Magnetization steps of spins 1 on a 12-site fragment of the simple cubic lattice

All 12 sites have spin s = 1. H = Σ J Sᵢ·Sⱼ over 13 bonds:
J = 1 on 1–2, 1–5, 2–7, 3–4, 3–10, 4–12, 5–7, 6–9, 7–8, 8–9, 8–11, 9–10, 10–12
Bound the lowest energy E(S) of each total spin. With M the total Sᶻ, which M are provably the ground state's in H − hM?

Bounds on E(S) are rounded outwards (lower ones down, upper ones up), and the largest ε is rounded up. Gaps, steps and percentages come from the printed numbers.

The polarized state has E(12) = 13×1 = 13. A magnon Σ uᵢS⁻ᵢ lowers this by ε if εuᵢ = Σⱼ J sⱼ(uᵢ − uⱼ). Here Σⱼ J sⱼ is 2 on {1…5,12}, 1 on {6,11} and 3 on {7,8,9,10}, which leads to ε(ε − 2)³(ε − 3)(ε² − 5ε + 2)(ε⁵ − 12ε⁴ + 49ε³ − 78ε² + 40ε − 4) = 0. The largest ε is just under 5.0601. With each spin split into 2s spins 1/2, magnons are bosons whose hard cores and SᶻSᶻ repulsion (J > 0) only raise the energy, so E(12 − k) ≥ 13 − 5.0601k, and ε is the saturation field.

For S = 10, split H − 5M into solvable pieces, whose minima add up to a lower bound. S(A) sums the spins on the sites A, and a ⊗ b → c gives the sizes of two spins and of their sum. M′ is a piece's own M:
  S₁·S₂ − 2M′ is least at 1 ⊗ 1 → 1: −1 − 2×1 = −3; likewise S₁·S₅, S₃·S₄ and S₄·S₁₂
  0.5 S₇·S₈ − 0.5M′ is least at 1 ⊗ 1 → 0: 0.5×(−2) − 0.5×0 = −1; likewise S₉·S₁₀
  S₇·S(2,5) − 3M′ is least at 1 ⊗ 2 → 2: −1 − 3×2 = −7; likewise S₁₀·S(3,12)
  0.5 S₈·S(7,11) − 1.5M′ is least at 1 ⊗ 2 → 2: 0.5×(−1) − 1.5×2 = −3.5; likewise S₉·S(6,10)
  0.5 S₈·S(9,11) − 1.5M′ is least at 1 ⊗ 2 → 2: 0.5×(−1) − 1.5×2 = −3.5; likewise S₉·S(6,8)
Bonds in several pieces get their full J: 2×0.5 = 1 on 6–9, 7–8, 8–9 (and bonds equivalent by symmetry). The pieces' fields total 2×2 = 4 on 1, 4; 3 + 2 = 5 on 2, 3, 5, 12; 2×1.5 = 3 on 6, 11; 3 + 1.5 + 0.5 = 5 on 7, 10; 3×1.5 + 0.5 = 5 on 8, 9. The field missing on single spins costs at most 2×1×1 + 2×2×1 = 6. The sum is −4×3 − 2×1 − 2×7 − 2×3.5 − 2×3.5 − 6 = −48, so at M = S, E(S) ≥ −48 + 5S.

A moment bound minimizes ⟨H⟩ requiring only ⟨O†O⟩ ≥ 0 for spin polynomials O of a given degree (at degree 3, scalars and vectors on connected sites), and that S² acts as S(S+1) in the moments used. From degree 2 it also uses two facts about a sector's lowest state: ⟨[H, Sᵢ·Sⱼ×Sₖ]⟩ = 0, and ⟨[O, [H, O]]⟩ ≥ 0 for O = Σ c Sᵢ·Sⱼ. At S = 10 the sizes are 26 (<0.1 s), 654 (0.6 s) and 1245 (2 s) moments. Certified bounds on E(S), with the pieces retuned for each S:
S | multiplets | magnons ≥ | pieces ≥ | degree 1 ≥ | degree 2 ≥ | degree 3 ≥ | trial ≤
11 | 11 | 7.939 | 7.500 | −4.466 | 7.736 | 7.938 | 7.940
10 | 66 | 2.879 | 2.000 | −8.421 | 3.082 | 3.318 | 3.357
9 | 274 | −2.181 | −3.000 | −11.933 | −1.033 | −0.776 | −0.681
8 | 869 | −7.241 | −6.667 | −15.016 | −4.647 | −4.381 | −4.261
7 | 2211 | −12.301 | −10.200 | −17.680 | −7.790 | −7.524 | −7.387
6 | 4642 | −17.361 | −13.000 | −19.936 | −10.486 | −10.226 | −10.064
5 | 8162 | −22.421 | −15.000 | −21.799 | −12.744 | −12.498 | −12.339
4 | 12,078 | −27.481 | −17.000 | −23.285 | −14.570 | −14.346 | −14.170
3 | 14,938 | −32.541 | −17.500 | −24.418 | −15.970 | −15.780 | −15.628
2 | 15,026 | −37.601 | −18.000 | −25.229 | −16.952 | −16.812 | −16.679
1 | 11,298 | −42.662 | −18.500 | −25.748 | −17.541 | −17.451 | −17.361
0 | 4213 | −47.722 | −19.000 | −26.001 | −17.784 | −17.732 | −17.723

Relative to the spectrum's width, about 13 + 17.723 = 30.723, the worst gaps to the trial energies are 97.6% for magnons (at S = 0), 9.6% for pieces (at S = 6), 40% for degree 1 (at S = 11), 1.4% for degree 2 (at S = 6) and 0.57% for degree 3 (at S = 4).

M = S is lowest wherever its trial energy − hS is below the lower bound − hS′ of every other spin S′. That proves these steps below saturation:
  M = 0 between h = 0 and −17.451 + 17.723 = 0.272
  M = 1 between h = −17.361 + 17.732 = 0.371 and −16.812 + 17.361 = 0.549
  M = 2 between h = −16.679 + 17.451 = 0.772 and −15.78 + 16.679 = 0.899
  M = 3 between h = −15.628 + 16.812 = 1.184 and −14.346 + 15.628 = 1.282
  M = 4 between h = −14.17 + 15.78 = 1.61 and −12.498 + 14.17 = 1.672
  M = 5 between h = −12.339 + 14.346 = 2.007 and −10.226 + 12.339 = 2.113
  M = 6 between h = −10.064 + 12.498 = 2.434 and −7.524 + 10.064 = 2.54
  M = 7 between h = −7.387 + 10.226 = 2.839 and −4.381 + 7.387 = 3.006
  M = 8 between h = −4.261 + 7.524 = 3.263 and −0.776 + 4.261 = 3.485
  M = 9 between h = −0.681 + 4.381 = 3.7 and 3.318 + 0.681 = 3.999
  M = 10 between h = 3.357 + 0.776 = 4.133 and 7.939 − 3.357 = 4.582
  M = 11 between h = 7.94 − 3.318 = 4.622 and 13 − 7.94 = 5.06
The widest of these, at 5/6 of the full M, spans 8.9% of the saturation field. The graph is bipartite, so Lieb–Mattis gives S = 0 at h = 0 without any numerics.